Two-sided bounds for a Dirac particle in the cut-off Coulomb potential

In the continuum in three dimensions (ħ = c = 1, unit mass), the radial Dirac equations are G′ + κG/r = (1 + E − V)F and F′ − κF/r = (1 − E + V)G, with V = −1.2/(r + 3). Bound the lowest level above −1 for κ = −1 (1s1/2), κ = −2 (2p3/2) and κ = 1 (2p1/2). Errors are relative to the binding energy 1 − E.

Bounds are rounded outwards (lower ones down, upper ones up). Errors come from the printed numbers.

Eliminating F shows that Q = ∫[(G′ + κG/r)²/(1 + E − V) + (1 − E + V)G²] dr vanishes on an eigenfunction. Its denominator is positive for E > −1, as V ≤ 0. Completing the square with any guess y(r) for −F/G gives Q ≥ ∫(1 + y²)(L − E)G² dr, where L = V + (1 − y² + y′ − 2κy/r)/(1 + y²). So E ≥ inf L. Since Q falls as E rises, any G with Q < 0 at a trial energy under 1 puts a level below it (Talman's minimax). Averages are taken in G². From a simple start, and with coefficients from convex optimization, each step adds the term that does best and can be rounded and proved in interval arithmetic, with near ties going to the shorter formula. A few of the others, picked by rank, are compared with it, using unrounded and uncertified optima. The tables give L at a few radii, the lower bound's error, and the time to round and prove it. Errors are measured from the middle of a validated node count's interval.

Take κ = −1 (1s1/2).
1. With y = 0.16, L = V + (0.9744 + 0.32/r)/1.0256 ≥ 0.854, tightest at r ≈ 3.1.
2. Adding r e^(−0.1r) removes 89% of the error. That gain would be 94% as large with r/(2 + r) and 37% with r/√(400 + r²). With y = 0.05 + 0.0384r e^(−0.1r), y′ + 2y/r = 0.1/r + 0.00384(30 − r)e^(−0.1r) and L ≥ 0.8711, tightest at r ≈ 2.0 and 7.2.
3. Adding r/(2 + r) removes 82% of the error. That gain would be 91% as large with e^(−r) and 23% with 1/(0.2 + r). The constant drops out. With y = 0.016r e^(−0.1r) + 0.1601r/(2 + r), y′ + 2y/r = 0.0016(30 − r)e^(−0.1r) + 0.3202(3 + r)/(2 + r)² and L ≥ 0.87286, tightest at r ≈ 2.2 and 5.4.
4. Adding r/(10 + r) removes 31% of the error. That gain would be 80% as large with r/√(400 + r²) and 7.2% with r/(0.04 + r²). With y = 0.009r e^(−0.1r) + 0.166r/(2 + r) + 0.0541r/(10 + r), y′ + 2y/r = 0.0009(30 − r)e^(−0.1r) + 0.332(3 + r)/(2 + r)² + 0.1082(15 + r)/(10 + r)² and L ≥ 0.87298, tightest at r ≈ 2.5 and 7.0.
A node count gives 0.8732463 < E < 0.8732464.
step | L(0.8) | L(2.3) | L(4.2) | L(6.9) | L(10) | error | time
1 | 1.024 | 0.859 | 0.858 | 0.874 | 0.889 | 15% | 9 ms
2 | 0.8991 | 0.8713 | 0.8726 | 0.8711 | 0.8740 | 1.7% | 70 ms
3 | 0.87528 | 0.87288 | 0.87293 | 0.87309 | 0.87562 | 0.30% | 0.1 s
4 | 0.87665 | 0.87299 | 0.87315 | 0.87300 | 0.87359 | 0.21% | 0.1 s
G = r e^(−0.31r) has ⟨V⟩ ≈ −0.171576 and ⟨0.31²/(1.8755 − V)⟩ ≈ 0.046981, whose sum is below −0.1245, so E ≤ 0.8755 (1.8%). G = r e^(−0.393√(r² + 9)) has ⟨V⟩ ≈ −0.17364815 and ⟨(0.393r/√(9 + r²))²/(1.873282 − V)⟩ ≈ 0.04692978, whose sum is below −0.126718, so E ≤ 0.873282 (0.028%). The Schrödinger equation gives about 0.873854, rest mass included, which these bounds exclude even without the node count.

Take κ = −2 (2p3/2). As V ≥ −1.2/r, E ≥ √(1 − (1.2/2)²) ≥ 0.800 (169%).
1. With y = 0.15, L = V + (0.9775 + 0.6/r)/1.0225 ≥ 0.9198, tightest at r ≈ 7.0.
2. Adding e^(−0.2r) removes 94% of the error. That gain would be 98% as large with r/(4 + r²). With y = 0.166 − 0.1176e^(−0.2r), y′ + 4y/r = 0.664/r + 0.02352(r − 20)e^(−0.2r)/r and L ≥ 0.92544, tightest at r ≈ 4.1 and 11.
3. Adding 1/(2 + r) removes 55% of the error. That gain would be 67% as large with r/(0.25 + r²). With y = 0.177 − 0.06e^(−0.2r) − 0.233/(2 + r), y′ + 4y/r = 0.708/r + 0.012(r − 20)e^(−0.2r)/r − 0.233(8 + 3r)/(r(2 + r)²) and L ≥ 0.92563, tightest at r ≈ 9.4.
A node count gives 0.9257882 < E < 0.9257883.
step | L(2) | L(5) | L(8) | L(12) | L(20) | error | time
1 | 1.0094 | 0.9233 | 0.9202 | 0.9249 | 0.9332 | 8.1% | 20 ms
2 | 0.93359 | 0.92558 | 0.92561 | 0.92552 | 0.92787 | 0.47% | 70 ms
3 | 0.92631 | 0.92577 | 0.92566 | 0.92578 | 0.92749 | 0.21% | 0.1 s
G = r² e^(−0.28r) has ⟨V⟩ ≈ −0.1121392 and ⟨0.28²/(1.92634 − V)⟩ ≈ 0.0384732, whose sum is below −0.07366, so E ≤ 0.92634 (0.74%). G = r² e^(−0.327√(r² + 16)) has ⟨V⟩ ≈ −0.11428955 and ⟨(0.327r/√(16 + r²))²/(1.925802 − V)⟩ ≈ 0.04009122, whose sum is below −0.074198, so E ≤ 0.925802 (0.019%).

Take κ = 1 (2p1/2).
1. With y = −1.29/r + 0.13, y′ − 2y/r = 3.87/r² − 0.26/r and L ≥ 0.9157, tightest at r ≈ 6.6.
2. Adding r/(2 + r) removes 97% of the error. That gain would be 97% as large with e^(−0.2r). With y = −1.14/r − 0.246 + 0.4386r/(2 + r), y′ − 2y/r = 3.42/r² + 0.492/r − 0.8772(1 + r)/(2 + r)² and L ≥ 0.924, tightest at r ≈ 2.9 and 9.0.
3. Adding 1/(5 + r) removes 86% of the error. That gain would be 99.6% as large with r/(25 + r²). With y = −1.255/r − 0.014 + 0.21249r/(2 + r) − 0.4824/(5 + r), y′ − 2y/r = 3.765/r² + 0.028/r − 0.42498(1 + r)/(2 + r)² + 0.4824(10 + 3r)/(r(5 + r)²) and L ≥ 0.924184, tightest at r ≈ 2.6 and 7.7.
A node count gives 0.9242145 < E < 0.9242146.
step | L(2) | L(4.8) | L(7.8) | L(12) | L(20) | error | time
1 | 1.0027 | 0.9200 | 0.9166 | 0.9242 | 0.9360 | 11% | 80 ms
2 | 0.92550 | 0.92422 | 0.92403 | 0.92412 | 0.92480 | 0.28% | 0.1 s
3 | 0.924308 | 0.924210 | 0.924186 | 0.924211 | 0.924256 | 0.040% | 0.4 s
G = r² e^(−0.29r) has ⟨V⟩ ≈ −0.1148636 and ⟨(3/r − 0.29)²/(1.92468 − V)⟩ ≈ 0.0395377, whose sum is below −0.07532, so E ≤ 0.92468 (0.61%). G = r² e^(−0.337√(r² + 16)) has ⟨V⟩ ≈ −0.11625822 and ⟨(3/r − 0.337r/√(16 + r²))²/(1.924237 − V)⟩ ≈ 0.04049456, whose sum is below −0.075763, so E ≤ 0.924237 (0.030%).

Without the node counts, the best bounds above put E(−2) − E(−1) between 0.05234 and 0.05283, and E(1) − E(−2) between −0.00162 and −0.00139, which fixes the sign of this spin–orbit splitting.